Quantum bond vibrations in a C₁₈H₁₄ skeleton with two six-membered rings and one eight-membered ring

In a Su–Schrieffer–Heeger model without Coulomb terms, 18 π electrons in all, each of spin ½, move on 18 carbon atoms, bonded along 1–2–3–4–5–6–1, 3–12–11–10–9–8–7–4, 8–13–14–15–16–17–18–13. The one-electron matrix h has −t on each of the 20 bonds, and each t is the coordinate of its own untruncated oscillator, with the potential (t − 1)²/κ and the quantum ω. In units of an unstrained bond's hopping, κ = 0.6 and ω = 0.2. Enclose the ground energy E, counted from the free oscillators' zero-point energy.

Bounds are rounded outwards (lower ones down, upper ones up), and both terms of a bond's energy are rounded so as to lower it. The tables' gaps come from the printed numbers.

At t = 1, det(x + h) = (x − 1)(x + 1)(x¹⁶ − 19x¹⁴ + 145x¹² − 573x¹⁰ + 1260x⁸ − 1534x⁶ + 954x⁴ − 236x² + 4). The occupied Hückel levels are −2.351, −2.136, −1.747, −1.566, −1.257, −1.091, −1.000, −0.786, −0.135, which before rounding give −24.137. A Lewis structure that doubles 1–2, 3–12, 4–7, 5–6, 8–9, 10–11, 13–18, 14–15, 16–17, at t = 1.6, gives E ≤ −9·2.6 = −23.4.

At any geometry the electrons' energy is at least −tr|X|, with X = h − μ, and tr|X| ≤ tr(A + XA⁻¹X)/2 for every matrix A > 0. That is quadratic in the t's, so H lies above a set of softened harmonic oscillators. For μ = 0 and a diagonal A, each atom adds −A/2. A bond gains −ct², with c the mean of 1/A on its two atoms, and its ground energy is −c/(1 − κc) + (ω/2)(√(1 − κc) − 1).
A = 2.1, as in McClelland's bound, gives E ≥ −18·1.05 − 20(0.6667 + 0.0155) = −32.544. Better, take A = 2 on the 14 atoms with two bonds and 2.4 on the four atoms with three bonds:
ten bonds of type 2–2: c = 1/2, 1 − κc = 7/10, energy −0.7143 − 0.0164
eight bonds of type 2–3: c = 11/24, 1 − κc = 29/40, energy −0.6322 − 0.0149
two bonds of type 3–3: c = 5/12, 1 − κc = 3/4, energy −0.5556 − 0.0134
So E ≥ −(14·2 + 4·2.4)/2 − 10·0.7307 − 8·0.6471 − 2·0.569 = −32.4218.

From above, relaxing the bonds to t = 1 + κp, with p the bond order, moves the levels to −3.15, −2.91, −2.42, −2.14, −1.69, −1.49, −1.41, −1.13, −0.41, at an elastic cost of 4.690. From the unrounded levels, that determinant gives E ≤ −28.776, and mixing in states with one phonon and one electron–hole pair gives E ≤ −28.881 (20 ms). The unrounded levels' HOMO–LUMO gap goes from 0.270 to 0.819. The tables give upper minus lower bound relative to the upper bound's gain over Hückel, here 4.744. The choice A = |X|, with μ at the Fermi level, makes the inequality exact at one geometry. At the relaxed one its diagonal is 1.83, 1.80, 2.08, 2.09, 1.80, 1.84, 1.64, 2.05, 1.73, 1.77, 1.78, 1.72, 2.13, 1.81, 1.87, 1.84, 1.87, 1.81. The first two rows are worked above, and each later bound is a separate certificate with a full matrix A.
A | E ≥ | gap
a number | −32.544 | 77%
by number of bonds | −32.4218 | 75%
|X| with every t ≈ 1.36 | no bound: the oscillators are unstable | undefined
|X| at the relaxed geometry | −29.316 | 9.2%
optimized (5 ms) | −29.296 | 8.7%

At the relaxed geometry the comparison potential touches the true one and is convex, so for classical nuclei that geometry is the global minimum (to 10⁻⁶ in energy). The optimized A leaves frequencies of 0.53 to 0.86 times ω. Against the determinant it loses 0.520, 3.7% of that in the potential's minimum and 96.3% in zero-point energy, while the phonon admixture gains 0.105. Uncertified:
bonds | Hückel p | relaxed t | mean t in the lower bound
1–2 | 0.62 | 1.38 | 1.39
1–6 | 0.68 | 1.41 | 1.39
2–3 | 0.65 | 1.40 | 1.38
3–4 | 0.55 | 1.34 | 1.32
3–12 | 0.37 | 1.19 | 1.23
4–5 | 0.64 | 1.39 | 1.37
4–7 | 0.39 | 1.21 | 1.25
5–6 | 0.63 | 1.38 | 1.39
7–8 | 0.76 | 1.49 | 1.44
8–9 | 0.40 | 1.20 | 1.24
8–13 | 0.40 | 1.21 | 1.22
9–10 | 0.81 | 1.52 | 1.48
10–11 | 0.44 | 1.22 | 1.26
11–12 | 0.82 | 1.53 | 1.48
13–14, 13–18 | 0.61 | 1.37 | 1.36
14–15, 17–18 | 0.68 | 1.41 | 1.40
15–16, 16–17 | 0.66 | 1.39 | 1.39

one change | range of relaxed t | E ≥, relaxed A | E ≥, optimized A | E ≤ | gap
ω = 0.03 | as above | −28.858 | −28.857 | −28.793 | 1.4%
ω = 0.3 | as above | −29.585 | −29.541 | −28.927 | 13%
ω = 0.5 | as above | −30.124 | −30.010 | −29.009 | 21%
ω = 1 | as above | −31.472 | −31.089 | −29.171 | 38%
κ = 0.1 | 1.04 to 1.08 | −25.035 | −25.030 | −24.926 | 13%
κ = 0.2 | 1.07 to 1.17 | −25.911 | −25.900 | −25.716 | 12%
κ = 0.3 | 1.10 to 1.26 | −26.774 | −26.758 | −26.505 | 11%
κ = 1.2 | 1.34 to 2.09 | −34.324 | −34.304 | −33.667 | 6.7%
κ = 1.5 | 1.40 to 2.39 | −36.821 | −36.798 | −36.078 | 6.0%